Five spin-½ electrons on Haldane's sphere at 2l = 5 with V₀, V₁ and V₂ repulsion, total spin 3/2

N = 5 spin-½ electrons share the 6 orbitals of one Landau level on a sphere, a finite shell with l = 5/2. That is one flux quantum above the value 2l = N − 1 of the ferromagnetic ν = 1 state. With n_m the number of pairs of angular momentum 2l − m (spin triplets for odd m, singlets otherwise), and Haldane's pseudopotentials V_m as coefficients,
H = n₀ + 0.4 n₁ + 0.1 n₂.
Bound the lowest energy E with total spin S = 3/2.

After allowing for any numerical error, bounds are rounded outwards (lower ones down, upper ones up), and the certificate's constant down. Gaps come from the printed numbers, and the shares of the excess are rounded to sum to 100%.

The 6 numbers n_m ≥ 0 sum to 10, of which S(S + 1)/2 + 3N(N − 2)/8 = 15/2 are triplets. Spread evenly over the pair states they give 3.193, the mean energy of all 84 states with S = S_z = 3/2. The best S = 3/2 vector in 12 occupation states (7 ms) gives E ≤ 2.181. Gaps to the upper bound are given as shares of the 1.012 gained below that mean.

Minimizing ⟨H⟩ over mean n_m, under conditions that every state obeys, bounds E from below. The rank-k density multipole has the square G_k = 5 + 2 Σ R_k(m) n_m ≥ 0, where the 6j symbol in R_k(m) = 6(−1)^m{5/2 5/2 5−m; 5/2 5/2 k} makes it a polynomial in x = (5 − m)(6 − m)/17.5 − 1: R₁ = x, R₂ = (105 x² + 6 x − 35)/64. The spin density gives G′_k = 15 + 2 (Σ_triplet − 3 Σ_singlet) R_k n_m ≥ 0.
With G₁ alone, the minimum 1.857 has n₁ = 225/56, n₂ = 2.5 and n₃ = 195/56, where R₁ ≈ 0.143, −0.314, −0.657 and G₁ = 0.
With G₁ and G₂ alone, the minimum 1.906 has n₀ ≈ 0.127, n₁ = 185/48, n₂ ≈ 2.37 and n₃ = 175/48, where R₂ ≈ 0.357, −0.500, −0.414, 0.100 and G₁ = G₂ = 0.
Each row gives the bound, and the multipole that its minimum violates most (relative to its constant term), both from unrounded n_m.
conditions | E ≥ | gap | worst multipole | time
G_k, k ≤ 1 | 1.857 | 32% | G₂ = −0.39 | <1 ms
G_k, k ≤ 2 | 1.906 | 27% | all ≥ 0 | <1 ms
all G_k, G′_k | 1.906 | 27% | all ≥ 0 | 1 ms

A rounded certificate for the full linear program subtracts
0.344 G₁ + 0.125 G₂ + 0.007 (triplets − 15/2)
from H, leaving the constant −2.29250 and pair energies ≥ 0.41928. So E ≥ 10·0.41928 − 2.29250 ≥ 1.900. The best trial state's excess of 0.281 over that sits, by unrounded values, in G₁ (53%), G₂ (37%) and n₄ (7%), with the other 3% in smaller terms. The unrounded certificate, which isn't printed, proves the stronger 1.906.

For cubic O, O†O + OO† has no three-body part, so it constrains the n_m too. Its positivity for O = a†a†a† (T1: 10 blocks up to 2×2, 20 ms) gives 1.991 (gap 19%). Adding O = a†a†a (T2: 15 blocks up to 6×6, 40 ms) gives 2.010 (gap 17%). In all, 2.010 ≤ E ≤ 2.181, with the lower bound from the run with T2, whose own certificate isn't printed.

The mean n_m at each optimum, and the structure factor from all the unrounded n_m (uncertified):
m | x | spread evenly | linear program | + T1, T2 | best trial
0 | 0.71 | 1.31 | 0.13 | 0.00 | 0.03
1 | 0.14 | 4.50 | 3.85 | 4.51 | 4.95
2 | −0.31 | 0.83 | 2.37 | 2.08 | 1.76
3 | −0.66 | 2.50 | 3.65 | 2.55 | 2.12
4 | −0.89 | 0.36 | 0 | 0.42 | 0.71
5 | −1.00 | 0.50 | 0 | 0.44 | 0.44
G_k/5 for k = 1, …, 5, linear program: 0, 0, 1.27, 0.44, 0.56.
+ T1, T2: 0.00, 0.14, 0.69, 0.72, 0.64.
Best trial: 0.09, 0.17, 0.46, 0.70, 0.76.

The same conditions, spin by spin:
S | E ≥ | E ≤
1/2 | 2.042 | 2.097
3/2 | 2.010 | 2.181
5/2 | 2.139 | 2.401
The ground state must have S = 1/2 or 3/2. A Zeeman term −B S_z forces S = 5/2 when B > 0.391, and can't when 0 ≤ B < 0.021.